The quadrupole moment Θ_xx of acridine from energy bounds alone

Acridine, C₁₃H₉N, has the SMILES c1ccc2nc3ccccc3cc2c1, whose order numbers its heavy atoms. It is held planar, with these (y, z) in Å and their images under y → −y: C1 (−3.64, 0.57), C2 (−3.59, −0.86), C3 (−2.38, −1.51), C4 (−1.15, −0.78), N5 (0, −1.47), C10 (2.49, 1.31), C11 (1.21, 0.66), C12 (0, 1.36). Hydrogens lie on the outer bisectors, with C–H = 1.09 Å. Ĥ is the Coulomb Hamiltonian of 8 of its 14 valence π electrons (86 electrons in all are frozen) in 8 orbitals: π₄² π₅² π₆² π₇² of Hartree–Fock (RHF) in 6-31G, and the lowest 4 of the 7 virtual π combinations closest to the STO-3G space. Its rounded integrals define a finite-basis problem, not the continuum one. Energies are in mEh, with totals counted from E(RHF) = −551.783 Eh. The Fock levels are π₄ −415 (20% on C12), π₅ −349, π₆ −318 (16% each on C11 and C13), π₇ −276 (15% on N5), π₈ 112 (22% on C12), π₉ 188 (16% each on C4 and C6), π₁₀ 233 and π₁₁ 293 (17% on N5). Percentages are uncertified weights of orbitals on atoms and, below, of vectors in excitations i → a of the RHF determinant (only the largest are listed).

ψ is the lowest of 900 ¹A₁ states (in C₂v), and A is the quadrupole moment Θ_xx, ½Σq(3x² − r²) over all charges q, about the centre of nuclear charge (in ea₀²). Operators are projected on these states. Enclose ⟨A⟩ in ψ from the concavity of the lowest energy of Ĥ + λA, using a sharp floor under the second level and these trial states, found anew at each λ in fixed orbitals: Ritz vectors in the Hartree–Fock determinant's Krylov spaces. Bounds are rounded outwards. Widths are taken from the printed bounds; other table entries, intermediate steps and diagnostics use unrounded values.

As exceptions, the worked example's bounds on ⟨A⟩, its δ, each λ* and ratios quoted in the text come from the printed numbers. The Ritz bound U is rounded up, and Temple's L down.

Shell by shell, RHF gives −110.855 (nuclei and frozen electrons) + 2×12.569 (π₄) + 2×13.383 (π₅) + 2×10.494 (π₆) + 2×12.357 (π₇) ≈ −13.25. A's spectrum lies between A₋ = −64.6 and A₊ = 30.6. With ψ as a trial state, the lowest ¹A₁ level of Ĥ + λ(A + 13) obeys E₀(λ) ≤ E₀(0) + λ(⟨A⟩ + 13). So ⟨A⟩ is enclosed by a Ritz bound U ≥ E₀(0) and Temple's L = E − σ²/(β − E) ≤ E₀(±λ), where E and σ are a trial state's mean energy and spread. β is the second level (at λ = 0, 85% π₇ → π₈) rounded down, and is proved by an untimed Cholesky factorization after lifting the lowest state. λ is in mEh per ea₀².

Krylov 4 (4 functions) has U = −46.08. At λ = 2, L = −47.781 − 16.489²/(199 + 47.781) ≈ −48.89, so ⟨A⟩ ≥ −13 + (−48.89 + 46.08)/2 ≈ −14.5. At λ = −2, L = −47.067 − 18.345²/(205 + 47.067) ≈ −48.41, so ⟨A⟩ ≤ −13 + (−46.08 + 48.41)/2 ≈ −11.8.
λ | E | σ | β | L | ⟨A⟩
−10 | −78.15 | 35.0 | 177 | −82.96 | ≤ −9.3
−5 | −53.62 | 23.1 | 201 | −55.71 | ≤ −11.0
−2 | −47.07 | 18.3 | 205 | −48.41 | ≤ −11.8
−1 | −46.24 | 17.3 | 205 | −47.44 | ≤ −11.6
−0.5 | −46.07 | 16.9 | 204 | −47.23 | ≤ −10.7
0 | −46.08 | 16.7 | 204 | −47.20 | –
0.5 | −46.25 | 16.5 | 203 | −47.35 | ≥ −15.6
1 | −46.60 | 16.4 | 202 | −47.68 | ≥ −14.6
2 | −47.78 | 16.5 | 199 | −48.89 | ≥ −14.5
5 | −55.34 | 18.9 | 184 | −56.85 | ≥ −15.2
10 | −81.17 | 28.5 | 143 | −84.81 | ≥ −16.9

Summed over excited states, the uncertified curvature −E₀″(0) is χ = 2×2.36²/350 (41% π₄ → π₈) + 2×10.2²/430 (36% π₆ → π₁₀) + 2×4.52²/434 (62% π₅ → π₁₀) + … ≈ 0.684. If the uncertainty δ = U − L(0) = 1.12 and χ stayed constant, ±λ would give a width of 2δ/λ + χλ, which is least, 2.5, at λ* = √(2.24/0.684) ≈ 1.8. Of the actual 2.7, rounding aside, about 53% comes from curvature, 36% from the errors of L and the rest from the error of U. Upper bounds E cannot replace L: doing so at λ = ±0.02 would claim [−13.1863, −13.1729], and miss the true −13.1639.

For each trial space, trying round λ in a range set by λ*, the excitation gap and A's spread, and with the width in units of 0.0830, the distance from RHF's −13.2469 to the uncertified true −13.1639:
trial | dimension | ms each | δ | λ* | best λ tried | lower | upper | width
RHF | 1 | <0.1 | 170 | 22 | ±10 | −50 | 18 | 820
Krylov 2 | 2 | 1 | 17 | 7.1 | ±5 | −20 | −6 | 170
Krylov 4 | 4 | 2 | 1.1 | 1.8 | ±2 | −14.5 | −11.8 | 33
Krylov 6 | 6 | 3 | 0.10 | 0.54 | ±0.5 | −13.54 | −12.78 | 9.2
Krylov 8 | 8 | 4 | 0.0073 | 0.15 | ±0.2 | −13.27 | −13.05 | 2.7
Krylov 12 | 12 | 5 | 4.8×10⁻⁵ | 0.012 | ±0.01 | −13.173 | −13.155 | 0.22

From Krylov 4 to Krylov 12, δ shrinks 23000-fold and the width 150-fold. The RHF value, −13.2469, is first excluded by Krylov 12, and that proves that correlation in this space raises ⟨A⟩ by 0.073 to 0.092 ea₀². ⟨A⟩ is negative, as Krylov 2 is the first to prove. Of the uncertified shift, 0.0830, changes of occupation (chiefly π₅ −0.035, π₆ −0.034, π₇ −0.052, π₈ +0.053 and π₁₀ +0.035) supply −0.0961. The other 0.1791 is off-diagonal, A_pq times the density matrix, with its largest terms from π₅–π₉ (2×6.02×(−0.0211) ≈ −0.25), π₆–π₁₀ (2×5.89×0.0162 ≈ 0.19) and π₄–π₈ (2×4.47×0.0147 ≈ 0.13).